The Ising ferromagnet in a field on a three-dimensional net with coordination 6 and 8, from its Lee–Yang zeros

The infinite net has sites A and B in each cell (r₁,r₂,r₃). The bonds are A–A(0,0,1), A–B, A–B(0,−1,0), A–B(0,0,−1), A–B(1,−1,0), B–B(1,0,0), B–B(1,0,1) and their translates, where a bare letter means cell 0. Relative to all spins up, each bond of unlike spins has weight u = e^(−2βJ) = 2/3, and each down spin z = e^(−2βh) = 1/2. Bound p = lim (ln Z)/N per site.

Bounds are rounded outwards (lower ones down, upper ones up), and the table's gaps come from the printed numbers.

By Lee and Yang all zeros lie at z = e^(iθ), so p is the mean of g(x) = ½ ln(1/4 + (1/2)x) over x = 2 − 2cos θ in [0, 4], and g's derivatives alternate in sign. The cluster expansion p = Σ bₖzᵏ gives cₖ = ⟨cos kθ⟩ = −k bₖ, and then ⟨x⟩ = 2 − 2c₁, ⟨x²⟩ = 6 − 8c₁ + 2c₂, and so on.

A cell has one site of coordination 6 and one site of coordination 8, seven bonds, two triangles and four four-rings. Expanding the density of down spins on Weitz's tree of self-avoiding walks gives, per cell of two sites:
2b₁ = u⁶ + u⁸, so c₁ = −416/6561
2b₂ = u¹⁰ + (5/2)u¹² − 2u¹⁴ − (5/2)u¹⁶, so c₂ ≈ −0.02595
2b₃ = 2u¹⁴ + 8u¹⁶ − (20/3)u¹⁸ − 22u²⁰ + 9u²² + (31/3)u²⁴, so c₃ ≈ −0.01458
2b₄ = 5u¹⁸ + (63/2)u²⁰ − 23u²² − (559/4)u²⁴ + 58u²⁶ + 176u²⁸ − 56u³⁰ − (209/4)u³², so c₄ ≈ −0.009327
2b₅ = 16u²² + 137u²⁴ − 101u²⁶ − 780u²⁸ + (1111/5)u³⁰ + 1790u³² − 595u³⁴ − 1382u³⁶ + 398u³⁸ + (1476/5)u⁴⁰, so c₅ ≈ −0.006569
2b₆ = 74u²⁶ + 568u²⁸ − (1154/3)u³⁰ − 4439u³² + 942u³⁴ + (41305/3)u³⁶ − 2760u³⁸ − 20154u⁴⁰ + (19105/3)u⁴² + (21629/2)u⁴⁴ − 3008u⁴⁶ − (10739/6)u⁴⁸, so c₆ ≈ −0.004897

For k = 0, 1, …, the moments mₖ = ⟨xᵏ⟩ begin 1, 13954/6561, then about 6.45533, 21.6199, 75.8626, 273.540. The means of (4 − x)xᵏ begin 12290/6561, then about 2.05191, 4.20146, 10.6169, 29.9103. These means, and the rules and series below, use the unrounded cₖ.

A Gauss, Radau or Lobatto rule replaces the spectrum by a few weighted nodes with the same moments up to order K, fixing none, one or both ends of x's range as nodes. The others are the roots of a polynomial that is orthogonal under the weight which vanishes at those ends. The rule integrates a Hermite interpolant of g, whose remainder has one sign, so rules with a node at 0 give lower bounds and the others upper bounds.
K = 1: Lobatto gives 0.4683 g(0) + 0.5317 g(4) ≈ −0.32460 + 0.21559, so p ≥ −0.110.
   Gauss gives g(2.127), so p ≤ 0.137.
K = 2: Radau gives 0.2993 g(0) + 0.70071 g(3.0352) ≈ −0.2075 + 0.1996, so p ≥ −0.008.
   Radau gives 0.64491 g(1.0954) + 0.3551 g(4) ≈ −0.0729 + 0.1440, so p ≤ 0.072.
K = 3: Lobatto gives 0.21777 g(0) + 0.51327 g(2.048) + 0.26896 g(4) ≈ −0.151 + 0.062 + 0.109, so p ≥ 0.020.
   Gauss, from the roots of x² − 4.0841x + 2.2308, gives 0.4696 g(0.6495) + 0.5304 g(3.435) ≈ −0.1300 + 0.1795, so p ≤ 0.050.
K = 4: Radau, from the roots of x² − 5.05377x + 5.17388, gives 0.1702 g(0) + 0.4012 g(1.426) + 0.4286 g(3.627) ≈ −0.118 − 0.008 + 0.155, so p ≥ 0.029.
   Radau, from the roots of x² − 3.0784x + 1.1292, gives 0.3665 g(0.4257) + 0.4181 g(2.653) + 0.2154 g(4) ≈ −0.1412 + 0.0952 + 0.0873, so p ≤ 0.042.

Gaps are relative to the last row's midpoint, p ≈ 0.0358.
K | p ≥ | p ≤ | gap/p
5 | 0.0332 | 0.0382 | 14%
6 | 0.0347 | 0.0368 | 5.9%
7 | 0.03530 | 0.03621 | 2.5%
These rules and 7 exact moments took 3 s. Up to K = 2 the lower rules don't beat the trivial p ≥ 0. The cluster expansion begins with about 0.03170 + 0.003244 + 0.0006075 + 0.0001457 ≈ 0.03570. Over a range of z, until the bounds grow wide, K = 7 gives:
z | p ≥ | p ≤
1/10 | 0.006475 | 0.006476
1/4 | 0.016746 | 0.016751
1/2 | 0.03530 | 0.03621

The magnetization is M = ⟨(3/4)/(1/4 + (1/2)x)⟩. That function's derivatives have the opposite signs, so the K = 7 rules swap sides and give 0.911 ≤ M ≤ 0.926. Using only |cₖ| ≤ 1 beyond order 7 would leave a gap of 0.0018 in p, 2.0 times the one in the row K = 7.